Five s and d bosons between the U(5), O(6) and SU(3) limits: the lowest L = 0 level

In the interacting boson model of a nucleus, five bosons occupy one s and five d states. With n_d the number of d bosons, d̃_m = (−1)^m d_(−m) and T_k = [d† × d̃] coupled to rank k,
H = 20 n_d − Q·Q + 2 T₄·T₄, Q = d†s + s†d̃ − 0.2 (√7/2) T₂,
in units of the quadrupole strength. Bound E, the lowest energy with angular momentum L = 0.

After allowing for any numerical error, bounds are rounded outwards (lower ones down, upper ones up), and gaps come from the printed numbers. In the pair matrices, diagonal elements are rounded down, and the others away from zero.

Q = 0.8 Q′ + 0.2 Q″ mixes generators of O(6) and SU(3), so Q·Q = 0.8 Q′·Q′ + 0.2 Q″·Q″ − 0.28 T₂·T₂. In the labels σ of O(6) and τ of O(5), Q′·Q′ = σ(σ + 4) − τ(τ + 3), while Q″·Q″ = C/2 − 3L(L + 1)/8 with the SU(3) Casimir C = λ² + μ² + λμ + 3λ + 3μ, and T₂·T₂ = [4n_d(n_d + 5) − 4τ(τ + 3) + L(L + 1)]/14. Also T₄·T₄ = 18n_d(n_d + 5)/35 − [3τ(τ + 3) + L(L + 1)]/14. So at L = 0, H = f − 0.8 σ(σ + 4) − 0.1 C, with f = (894/35) n_d + (194/175) n_d² + (51/175) τ(τ + 3), and E is at least the sum of the parts' minima. This L allows τ = 0, 3 with n_d = τ, τ + 2, …, and f is least at n_d = 0, τ = 0. With σ ≤ 5 and C ≤ 10·13 (at λ = 10, μ = 0), E ≥ 0 − 36 − 13 ≥ −49.00. The first two parts both conserve τ, and together are tridiagonal in n_d, since σ(σ + 4) = 5·9 − P†P with P = d̃·d̃ − s². At τ = 0 the diagonal is (−20, 32.32, 18604/175) and the off-diagonal −0.8·(√200, √168), with no eigenvalue below −22.38. Next, τ = 3 has none below 57.12. So E ≥ −22.38 − 13 ≥ −35.38.

H is also a sum over 10 pairs, once one-body terms are shared among 4 partners. On the pair states (s², d²) of spin 0, (sd, d²) of spin 2 and d² of spin 4, the pair Hamiltonian, rounded so that its lowest eigenvalues can only fall, is [−2.5, −4.4722; −4.4722, 18.325], [2.3825, 0.7484; 0.7484, 13.3521] and 11.2821, with lowest eigenvalues ≥ −3.4198, 2.3316 and 11.2821. So E ≥ 10·(−3.4198) ≥ −34.20. Fixing ⟨L·L⟩ = 0 gives −31.03. That optimum is no state, since its unrounded moments give ⟨T₃·T₃⟩ ≈ −0.24.

Squares of one-body operators can't be negative, so they can be subtracted from H first, as can any multiple of L·L, which vanishes in this sector. The best choice, rounded, is O₁†·O₁ + 4.08 T₃·T₃ + 0.8644 L·L, with O₁ = −0.208 d†s + 1.389 s†d̃ + 0.109 (√7/2) T₂. The pair matrices become [−2.6082, −3.1801; −3.1801, 33.6559], [−2.8563, 0.5076; 0.5076, 5.5951] and −2.8852, with lowest eigenvalues ≥ −2.885, −2.8867 and −2.8852. So E ≥ 10·(−2.8867) ≥ −28.87. Unrounded, the bound is −28.85. Reoptimized, it falls to −29.60 without the squares of rank 2 and −28.86 without T₃·T₃, while any other one kind can be left out to these digits.

The lowest L = 0 states of the three symmetry limits, and diagonalization (30 states), give upper bounds. The relaxations' moments are uncertified.
source | bound on E | ⟨n_d⟩ | ⟨n_d²⟩ | ⟨Q·Q⟩ | ⟨T₄·T₄⟩
U(5) vibrator | ≤ −24.99 | 0 | 0 | 25.00 | 0
O(6) γ-soft rotor | ≤ 1.11 | 1.67 | 4.33 | 45.25 | 6.51
SU(3) rotor | ≤ 42.22 | 2.96 | 10.16 | 40.55 | 11.76
diagonalization | ≤ −28.81 | 0.14 | 0.28 | 32.58 | 0.50
with squares (30 ms) | ≥ −28.85 | 0.14 | 0.29 | 32.72 | 0.52
pairs and L·L (30 ms) | ≥ −31.03 | 0.16 | 0.80 | 36.07 | 0.92
So −28.85 ≤ E ≤ −28.81, with the lower bound from the unrounded squares, which aren't printed. Relative to the quadrupole energy 32.58, the gaps are 62% for the separate Casimirs, 20% for the tridiagonal bound, 6.8% for pairs with ⟨L·L⟩ fixed and 0.12% with squares.

Two lower bounds and the upper bound, for even L up to 8:
L | tridiagonal | with squares | E ≤
0 | −35.38 | −28.85 | −28.81
2 | −13.54 | −21.87 | −8.20
4 | 12.35 | −4.86 | 16.45
6 | 42.11 | 23.89 | 44.93
8 | 75.62 | 63.12 | 77.08
E(2) − E(0) lies between 15.27 and 20.65, and the ratio [E(4) − E(0)]/[E(2) − E(0)] between 1.99 and 2.97, which excludes a rigid rotor's 10/3.